Building the Kantorovich potential of three electrons on 10 sites of a triangular lattice

A finite lattice model has three electrons, at most one per site. Along two unit vectors at 60°, the sites are A (2,0), B (3,0), C (2,1), D (3,1), E (4,1), F (0,2), G (1,2), H (2,2), J (3,2), K (2,3):

    A B
     C D E
  F G H J
       K

The Coulomb pair energy 60/r is rounded to w = 60, 35, 30, 23, 20, 17 at squared distances r² = 1, 3, 4, 7, 9, 13. The mean occupations are ρ = A 0.25, B 0.15, C 0.5, D 0.4, E 0.25, F 0.15, G 0.25, H 0.4, J 0.5, K 0.15. A plan is a mixture of configurations (lists of occupied sites) with these means, and V is the least mean repulsion of any plan. No quantum state with these occupations has less.

The pair energies are
   B  C  D  E  F  G  H  J  K
A 60 60 35 23 30 35 30 23 20
B    60 60 35 23 30 35 30 23
C       60 30 35 60 60 35 30
D          60 23 35 60 60 35
E             17 23 35 60 30
F                60 30 20 23
G                   60 30 35
H                      60 60
J                         60

Given any potential u on the sites, call a configuration's repulsion minus its sum of u its net energy. If c is the lowest of the 120 net energies, averaging gives V ≥ c + Σ u_i ρ_i. Start from the Hartree potential Σ_{j≠i} w_ij ρ_j, rounded: u = A 99, B 121, C 122, D 134, E 107, F 82, G 116, H 134, J 110, K 111. The lowest is BGK, with c = 88 − 121 − 116 − 111 = −260, so V ≥ −260 + 350.8 = 90.8.

If every lowest configuration has at most k electrons in a set S, but ρ(S) > k, raising u on S by δ gains δ(ρ(S) − k), until a fuller configuration ties. Each step scans many sets for an S with a large gain. It lists the configurations that are lowest, then one that ties with them soonest and its present net energy.
1. S = CFHJK has ρ = 1.7 but gets 1 from BGK. CEK has 2 there, at 90 − 122 − 107 − 111 = −250, so δ = 10. Now u = (99, 121, 132, 134, 107, 92, 116, 144, 120, 121), c = −270, V ≥ 97.8.
2. S = CDHJ has ρ = 1.8 but gets at most 1 from BGK, CEK. CDK has 2 there, at 125 − 132 − 134 − 121 = −262, so δ = 8. Now u = (99, 121, 140, 142, 107, 92, 116, 152, 128, 121), c = −278, V ≥ 104.2.
3. S = ACDGHJ has ρ = 2.3 but gets at most 2 from CDK, CEK. ADH has 3 there, at 125 − 99 − 142 − 152 = −268, so δ = 10. Now u = (109, 121, 150, 152, 107, 92, 126, 162, 138, 121), c = −298, V ≥ 107.2.
4. S = ACDEFGJ has ρ = 2.3 but gets 2 from ADH, CDK. DGJ has 3 there, at 125 − 152 − 126 − 138 = −291, so δ = 7. Now u = (116, 121, 157, 159, 114, 99, 133, 162, 145, 121), c = −312, V ≥ 109.3.
5. S = BE has ρ = 0.4 but gets none from ADH, CDK, DGJ. BGJ has 1 there, at 90 − 121 − 133 − 145 = −309, so δ = 3. Now u = (116, 124, 157, 159, 117, 99, 133, 162, 145, 121), c = −312, V ≥ 110.5.
6. S = ACEJ has ρ = 1.5 but gets 1 from ADH, BGJ, CDK, DGJ. CEH has 2 there, at 125 − 157 − 117 − 162 = −311, so δ = 1. Now u = (117, 124, 158, 159, 118, 99, 133, 162, 146, 121), c = −313, V ≥ 111.
7. S = ABCDEJ has ρ = 2.05 but gets 2 from ADH, BGJ, CDK, CEH, CFJ, DGJ. CDJ has 3 there, at 155 − 158 − 159 − 146 = −308, so δ = 5. Now u = (122, 129, 163, 164, 123, 99, 133, 162, 151, 121), c = −323, V ≥ 111.25.
8. S = AEFGK has ρ = 1.05 but gets at most 1 from ADH, BGJ, CDJ, CDK, CEH, CFJ, DGJ. AEH has 2 there, at 88 − 122 − 123 − 162 = −319, so δ = 4. Now u = (126, 129, 163, 164, 127, 103, 137, 162, 151, 125), c = −327, V ≥ 111.45.
9. S = ABCDEJ has ρ = 2.05 but gets 2 from ADH, AEH, BGJ, CDK, CEH, CFJ, DGJ. ADJ has 3 there, at 118 − 126 − 164 − 151 = −323, so δ = 4. Now u = (130, 133, 167, 168, 131, 103, 137, 162, 155, 125), c = −335, V ≥ 111.65.
10. S = HJK has ρ = 1.05 but gets 1 from ADH, ADJ, AEH, BGJ, CDJ, CDK, CEH, CFJ, DGJ. AHJ has 2 there, at 113 − 130 − 162 − 155 = −334, so δ = 1. Now u = (130, 133, 167, 168, 131, 103, 137, 163, 156, 126), c = −336, V ≥ 111.7.

The lowest configurations can now be mixed into ρ, and such a plan attains the bound:
probability | configuration | repulsion | sum of u
0.2 | CEH | 30 + 60 + 35 = 125 | 461
0.15 | BGJ | 30 + 30 + 30 = 90 | 426
0.15 | CDK | 60 + 30 + 35 = 125 | 461
0.15 | CFJ | 35 + 35 + 20 = 90 | 426
0.1 | ADH | 35 + 30 + 60 = 125 | 461
0.1 | DGJ | 35 + 60 + 30 = 125 | 461
0.05 | ADJ | 35 + 23 + 60 = 118 | 454
0.05 | AEH | 23 + 30 + 35 = 88 | 424
0.05 | AHJ | 30 + 23 + 60 = 113 | 449
Hence V = 0.2·125 + 0.15·90 + 0.15·125 + 0.15·90 + 0.1·125 + 0.1·125 + 0.05·118 + 0.05·88 + 0.05·113 = 111.7, which is 63.73 below the mean field, Σ_{i<j} w_ij ρ_i ρ_j ≈ 175.43. Relative to that 63.73, the gap was 33% initially, 12% after step 2, 1.9% after step 5, 0.39% after step 8 and 0.078% after step 9.

A state with this density exceeds V by its mean net energy above c. The next configurations are ACJ (1 above), AGJ (1 above), CGJ (1 above), ADK (2 above), CEK (2 above) and BCJ (5 above), which ties with one other. So any state with this density, quantum or classical, whose repulsion is at most 111.8 has at least 90% of its probability on the ten lowest ones.